Random springs in a harmonic two-sublattice square lattice: the zero-point energy

Atoms of mass 1 (A) and 3 (B) on the infinite two-sublattice square lattice (A and B sites alternate as on a chessboard) have one displacement x each. An A site (1/2 of all) has 4 neighbours, and a B site has 4 neighbours. A bond costs ½K(x_i − x_j)², with K = 1, and each site has a tether 2x². Independently, with probability 1/5, each bond has its stiffness multiplied by 4.
Bound the quantum ground-state energy per atom, e, with ħ = 1.

Bounds and ranges, including those in percent, are rounded outwards (lower ends down, upper ends up). Gaps and other percentages come from the printed bounds.

Let ξ = 1 or 4 be the factor on a bond's stiffness, so that ξ_k = ⟨ξᵏ⟩ = 1.6, 4, 13.6, 52. With D the force-constant matrix in mass-weighted coordinates, e = ½ tr √D per atom. This is 1.106880 to 1.106881 if every ξ = 1, and 1.725890 to 1.725891 if every ξ = 4. It is jointly concave in the ξ's and, as a trace norm, jointly convex in their square roots. By Jensen's inequality, the uniform crystal with ξ = 1.6 gives e ≤ 1.2567, and that with ξ = 1.44 = ⟨√ξ⟩² gives e ≥ 1.2186. Raising one ξ lowers D^(−1/2), and with it the slope of e in any other, so e is also concave in the probability. Two pure domains thus give e ≥ 4/5 × 1.106880 + 1/5 × 1.725890 ≥ 1.2306.

At most μ₀ = 1 mode per atom can have ω > 0. The moments μ_k = tr Dᵏ per atom are sums over closed walks on the springs. Staying on one has the weight K(1/m_i + 1/m_j), and stepping to another at the same atom ±K/m (a tether is a spring with one end fixed). Using one bond j times brings a factor ξ_j:
μ₁ = 8/3 + (8/3)ξ₁ = 104/15
μ₂ = 80/9 + (160/9)ξ₁ + (32/9)ξ₂ + (20/3)ξ₁² = 3088/45
μ₃ = 896/27 + (896/9)ξ₁ + (320/9)ξ₂ + (224/3)ξ₁² + (128/27)ξ₃ + (80/3)ξ₁ξ₂ + (112/9)ξ₁³ = 2740352/3375
μ₄ = 10496/81 + (41984/81)ξ₁ + 256ξ₂ + (5248/9)ξ₁² + (5120/81)ξ₃ + 384ξ₁ξ₂ + (5248/27)ξ₁³ + (512/81)ξ₄ + (1280/27)ξ₁ξ₃ + (268/9)ξ₂² + (296/3)ξ₁²ξ₂ + (352/27)ξ₁⁴ ≈ 10521.56

Now 2e sums ω over the modes, and μ_k sums ω²ᵏ. By Hölder's inequality, e ≤ ½√(μ₀μ₁) ≤ 1.3166 and e ≥ ½√(μ₁³/μ₂) ≥ 1.1019. Polynomials that are nonnegative for ω ≥ 0 and have no odd power beyond ω, summed over the modes, do better:
(ω − 2)²(ω − 3.5)²(ω² + 11ω + 37.25) = ω⁶ − 39.5ω⁴ + 850.3125ω² − 2329.25ω + 1825.25 ≥ 0, so 4658.5e ≤ 1825.25μ₀ + 850.3125μ₁ − 39.5μ₂ + μ₃, or e ≤ 1.2498.
ω(ω − 2)²(ω − 4)²(11ω³ + 132ω² + 556ω + 864) = 11ω⁸ − 456ω⁶ + 6576ω⁴ − 47360ω² + 55296ω ≥ 0, so 110592e ≥ 47360μ₁ − 6576μ₂ + 456μ₃ − 11μ₄, or e ≥ 1.1901.

Such polynomials with n double roots need the moments up to μ_2n, and the best roots are Gauss nodes. The moments are exact, from an expansion in the fluctuations of ξ with the listed number of terms.
n | μ_2n/μ_(2n−1) | terms | e ≥ | e ≤ | gap/upper bound | seconds from n − 1 to n
2 | 13.0 | 222 | 1.2081 | 1.2493 | 3.3% | 0.003
3 | 14.4 | 1638 | 1.2371 | 1.2444 | 0.59% | 0.008
4 | 15.5 | 11416 | 1.24232 | 1.24390 | 0.13% | 0.04
5 | 16.5 | 76856 | 1.24323 | 1.24379 | 0.045% | 0.3
6 | 17.3 | 506640 | 1.243589 | 1.243751 | 0.013% | 3
7 | 18.0 | 3294360 | 1.243724 | 1.243746 | 0.0018% | 22
In all, 1.243724 ≤ e ≤ 1.243746.

The random mixture lies 1.059% to 1.062% above two pure domains. At other probabilities, with n = 6:
probability | μ₁ | μ₂ | e ≥ | e ≤ | excess over domains
0.1 | 92/15 | 2347/45 | 1.176103 | 1.176181 | 0.626% to 0.634%
0.25 | 22/3 | 2783/36 | 1.276718 | 1.276893 | 1.19% to 1.21%
0.5 | 28/3 | 1127/9 | 1.436182 | 1.436320 | 1.397% to 1.408%
0.75 | 34/3 | 6503/36 | 1.585594 | 1.585734 | 0.920% to 0.930%
0.9 | 188/15 | 9787/45 | 1.670757 | 1.670886 | 0.406% to 0.415%